Stark shift of FSeCl at 8 kV/cm

Treat FSeCl as a rigid rotor with principal axes a, b and c, ignoring nuclear spin. Its calculated dipole (B3LYP/def2-TZVPPD) is 0.08 D along the a axis and 1.58 D along the b axis. With no angular momentum about the field, a state is a function of the field's direction n = (x, y, z) in the frame (a, b, c). In GHz, with its rounded rotational constants, a coupling of 0.5034 per D·kV/cm and L = −i n×∇ on the unit sphere,

H = 12.3 L_x² + 3.71 L_y² + 2.85 L_z² − 0.32x − 6.36y.

Bound its lowest eigenvalue E, and how well 8 kV/cm orients the dipole. All claims are about this model, not about experiment.

Bounds, including derived ones and any figure marked "at least", are rounded outwards (lower ones down, upper ones up), and the field term's minimum is rounded down. Gaps and percentages come from the printed bounds.

The field term alone gives E ≥ −6.36805. To use the kinetic energy, take Barta's bound E ≥ min Hψ/ψ with ψ = exp(k·n). The linear part of this local energy is (6.56k_x − 0.32)x + (15.15k_y − 6.36)y, when k_z = 0, and the rest is −12.3(n×k)_x² − 3.71(n×k)_y² − 2.85(n×k)_z². Cancelling the linear part, with k ≈ (0.0488, 0.42, 0), proves E ≥ −2.18. The better choice k = (0.03, 0.34, 0) has

Hψ/ψ ≈ −0.1232x − 1.209y − 0.3295x² + 0.0581xy − 0.0026y² − 1.4252z².

Add 1.426(x² + y² + z² − 1), which is zero, and complete the squares:

1.097(x + 0.02651y − 0.05618)² + 1.423(y − 0.4238)² + 0.000781z² − 1.6849.

Done in exact fractions, this gives E ≥ −1.685.

From above, k = (0.04, 0.4, 0) has |⟨n⟩| = coth 2|k| − 1/(2|k|) = 0.257116, with |k| = 0.401995, and energy (0.257116/0.401995)(3.28·0.04² + 7.575·0.4² − 0.32·0.04 − 6.36·0.4). Hence E ≤ −0.8567.

For a convergent ladder, keep the spherical harmonics up to J, and within the rest replace the field term by its minimum, about −6.36805. That lowers H and leaves only shell J + 1 coupled; higher shells lie above 2.85(J + 2)(J + 3) − 6.36805. At J = 0 the coupled levels solve E = −0.32²/[3(0.192 − E)] − 6.36²/[3(8.782 − E)], the rest of shell 1 lies at 9.642, and the bound is the least of all these.

J | lower | Ritz (upper) | gap/|E| | time
0 | −1.4 | 0 | 162% | 7 ms
1 | −0.867 | −0.847 | 2.3% | 7 ms
2 | −0.86234 | −0.86223 | 0.013% | 5 ms
3 | −0.86232463 | −0.86232440 | 2.7×10⁻⁵% | 8 ms
4 | −0.86232461 | −0.86232460 | 1.2×10⁻⁶% | 9 ms

So the exponentials miss E by 95% from below and 0.65% from above, and the ladder passes them at J = 0 and J = 2. Second-order perturbation theory, −(0.32²/6.56 + 6.36²/15.15)/3 = −0.8952, is too low by at least 0.032. Harmonic libration about the field, with quanta 6.025 and 12.51, gives half their sum less 6.36805, or 2.8995, too high by at least 3.7. Taken alone, the dipole along a gives [−0.0052003, −0.0052002] and the dipole along b gives [−0.85775, −0.85774]; their sum is too low by at least 0.00061.

E is concave in the field, and its slope against the relative field is −√(0.32² + 6.36²)⟨cos⟩, for the angle between dipole and field. At 7.92 and 8.08 kV/cm it is at least −0.84576 and −0.87904, against at most −0.86232 midway. So (−0.84576 + 0.86232)/0.01 ≤ √(0.32² + 6.36²)⟨cos⟩ ≤ (−0.86232 + 0.87904)/0.01, and for FSeCl ⟨cos⟩ lies in [0.2600, 0.2626]. The last Ritz state has ⟨n⟩ = (0.029, 0.26, 0), uncertified, for a dipole along (0.05, 0.999, 0). The next eigenvalue of this H, 6.56 above E without a field, lies in [6.177604, 6.177605] by the last row's matrices, which is 7.03992 to 7.03993 above it.

Gaps and ratios use the printed bounds unless stated. Intermediate decimals and uncertified values are each rounded from full precision, but the libration estimate uses the printed ones. The comparisons with E use the table's best bounds, which are tighter than the worked exponentials'.